Ground-state bootstrap of a triangle of quartic oscillators

On the whole of ℝ³, with ħ = 1, H = ½(p_x² + p_y² + p_z²) + V and
  V = (x⁴ + y⁴ + z⁴) + 3[(x − y)² + (x − z)² + (y − z)²].
Bound the ground energy E₀ on both sides.

Bounds, including derived ones, are rounded outwards (lower ones down, upper ones up). Widths, growth factors and percentages come from the printed numbers, and keep two significant digits.

Expanded, V = x⁴ + y⁴ + z⁴ + 6x² − 6xy − 6xz + 6y² − 6yz + 6z². The ground state is invariant under (x, y, z) → (−x, −y, −z), (y, z) → (z, y) and (x, y) → (y, x). The partial derivatives of V are
  V_x = 4x³ + 12x − 6y − 6z
  V_y = 4y³ − 6x + 12y − 6z
  V_z = 4z³ − 6x − 6y + 12z
Stationarity, ⟨[H, O]⟩ = 0, gives
  O = xp_x: ⟨p_x²⟩ = 4⟨x⁴⟩ + 12⟨x²⟩ − 6⟨xy⟩ − 6⟨xz⟩
So E₀ = ⟨ε⟩, with ε = 3x⁴ + 3y⁴ + 3z⁴ + 12x² − 12xy − 12xz + 12y² − 12yz + 12z².

Every state has ⟨O†O⟩ ≥ 0, and the ground state also has ⟨O†[H, O]⟩ ≥ 0, as O cannot lower its energy. For O = ∂_x + W, with a polynomial W, these are ⟨P⟩ ≥ 0 and ⟨N⟩ ≥ 0, where
  P = xV_x + W² − W_x, N = ½V_xx − 2WV_x + 0.5|∇W|², and likewise in the other variables.

From below:
  O = ∂_x + 3.2x − 1.1y − 1.1z: P₁ = 4x⁴ + 22.24x² − 13.04xy − 13.04xz + 1.21y² + 2.42yz + 1.21z² − 3.2
  O = ∂_y − 1.1x + 3.2y − 1.1z: P₂ = 4y⁴ + 1.21x² − 13.04xy + 2.42xz + 22.24y² − 13.04yz + 1.21z² − 3.2
  O = ∂_z − 1.1x − 1.1y + 3.2z: P₃ = 4z⁴ + 1.21x² + 2.42xy − 13.04xz + 1.21y² − 13.04yz + 22.24z² − 3.2
  ε − 0.5P₁ − 0.5P₂ − 0.5P₃ = x⁴ + y⁴ + z⁴ − 0.33x² − 0.17xy − 0.17xz − 0.33y² − 0.17yz − 0.33z² + 4.8
This equals 4.6 + vᵀGv, where the positive pivots of G's Gaussian elimination show that it is a sum of squares:
  v = (z², yz, y², xz, xy, x², 1), G = [1, 0, −0.2, 0, 0.1, −0.2, −0.165; 0, 0.4, 0, −0.1, −0.1, 0.1, −0.085; −0.2, 0, 1, 0.1, 0, −0.2, −0.165; 0, −0.1, 0.1, 0.4, −0.1, 0, −0.085; 0.1, −0.1, 0, −0.1, 0.4, 0, −0.085; −0.2, 0.1, −0.2, 0, 0, 1, −0.165; −0.165, −0.085, −0.165, −0.085, −0.085, −0.165, 0.2], pivots ≈ 1.0, 0.40, 0.96, 0.36, 0.32, 0.85, 0.0098
Hence E₀ ≥ 4.6.

From above:
  O = ∂_x + 4.2x − 0.1y − 0.1z: N₄ = −33.6x⁴ + 0.8x³y + 0.8x³z − 94.8x² + 52.8xy + 52.8xz − 1.2y² − 2.4yz − 1.2z² + 14.83
  O = ∂_y − 0.1x + 4.2y − 0.1z: N₅ = 0.8xy³ − 33.6y⁴ + 0.8y³z − 1.2x² + 52.8xy − 2.4xz − 94.8y² + 52.8yz − 1.2z² + 14.83
  O = ∂_z − 0.1x − 0.1y + 4.2z: N₆ = 0.8xz³ + 0.8yz³ − 33.6z⁴ − 1.2x² − 2.4xy + 52.8xz − 1.2y² + 52.8yz − 94.8z² + 14.83
  −ε − 0.116N₄ − 0.116N₅ − 0.116N₆ = 0.8976x⁴ − 0.0928x³y − 0.0928x³z − 0.0928xy³ − 0.0928xz³ + 0.8976y⁴ − 0.0928y³z − 0.0928yz³ + 0.8976z⁴ − 0.7248x² + 0.0288xy + 0.0288xz − 0.7248y² + 0.0288yz − 0.7248z² − 5.16084
This equals −5.7 + vᵀGv:
  v = (z², yz, y², xz, xy, x², 1), G = [0.8976, −0.0464, −0.05, −0.0464, 0.03, −0.05, −0.3624; −0.0464, 0.1, −0.0464, −0.03, −0.03, 0.03, 0.0144; −0.05, −0.0464, 0.8976, 0.03, −0.0464, −0.05, −0.3624; −0.0464, −0.03, 0.03, 0.1, −0.03, −0.0464, 0.0144; 0.03, −0.03, −0.0464, −0.03, 0.1, −0.0464, 0.0144; −0.05, 0.03, −0.05, −0.0464, −0.0464, 0.8976, −0.3624; −0.3624, 0.0144, −0.3624, 0.0144, 0.0144, −0.3624, 0.53916], pivots ≈ 0.90, 0.098, 0.87, 0.087, 0.071, 0.82, 0.028
Hence E₀ ≤ 5.7.

Give weight 1 to x, y and z and weight 2 to each momentum. Both conditions, for all O up to a total weight, and stationarity, for products of two such O, form a semidefinite program in the moments. Its least and greatest ⟨H⟩ bound E₀, and its duals are checked exactly. The width between the bounds is relative to the zero-point energy, E₀ − min V ≈ 4.93.

constraints | free moments | lower | upper | width | seconds
⟨V⟩ with position moments only | 6 | 0 | none | — | 0.04
weight 2, without ⟨O†[H, O]⟩ ≥ 0 | 6 | 4.67 | none | — | 0.04
weight 2 (13 operators) | 6 | 4.67 | 5.36 | 0.14 | 0.07
weight 3 (32 operators) | 15 | 4.92472 | 4.939 | 0.0029 | 0.2
weight 4 (71 operators) | 29 | 4.9254667 | 4.925510 | 8.8×10⁻⁶ | 0.7
weight 5 (140 operators) | 54 | 4.92547043 | 4.92547049 | 1.2×10⁻⁸ | 4

Trial states give E₀ ≤ 5.371 (Hartree product) and E₀ ≤ 4.92547044 (24 oscillator states a variable). The bootstrap's upper bound passes the first at weight 2.

With constraints left out at weight 3, each bound's distance from the opposite end of the best interval, [4.92547043, 4.92547044], grows by the factor in brackets:

restriction | lower | upper
momenta appear in no product | 4.9224 (×4.1) | 5.12 (×14)
no O above weight 2 mixes three variables | 4.92469 (×1.0) | 4.939 (×1.0)
⟨O†O⟩ only without momenta | 2.88 (×2700) | 5.14 (×16)
⟨O†[H, O]⟩ ≥ 0 only to weight 2, stationarity kept | 4.67 (×340) | 5.36 (×32)
⟨O†O⟩ only to weight 2 | 4.67 (×340) | 5.36 (×32)

The same constraints bound other means. The further columns are uncertified.

mean of | certified at weight 3 | a loose optimum at weight 2, without ⟨O†[H, O]⟩ ≥ 0 | Hartree product state
x² | [0.1857, 0.1899] | 0.24 | 0.14
xy | [0.0745, 0.0786] | 0.13 | 0 within 10⁻⁴
x⁴ | [0.1017, 0.1041] | 0.060 | 0.054
p_x² | [1.7434, 1.7499] | 1.62 | 1.84

The covariance of x and y is in [0.0745, 0.0786], so they are correlated. The variance of x is at least 0.185, so the dipole sum rule makes its polarizability at least 4 × 0.185² ≥ 0.136. A Gaussian with variances 0.14, 0.14 and 0.14 gives E₀ ≤ 5.375, above the best upper bound by 9.1% of the zero-point energy.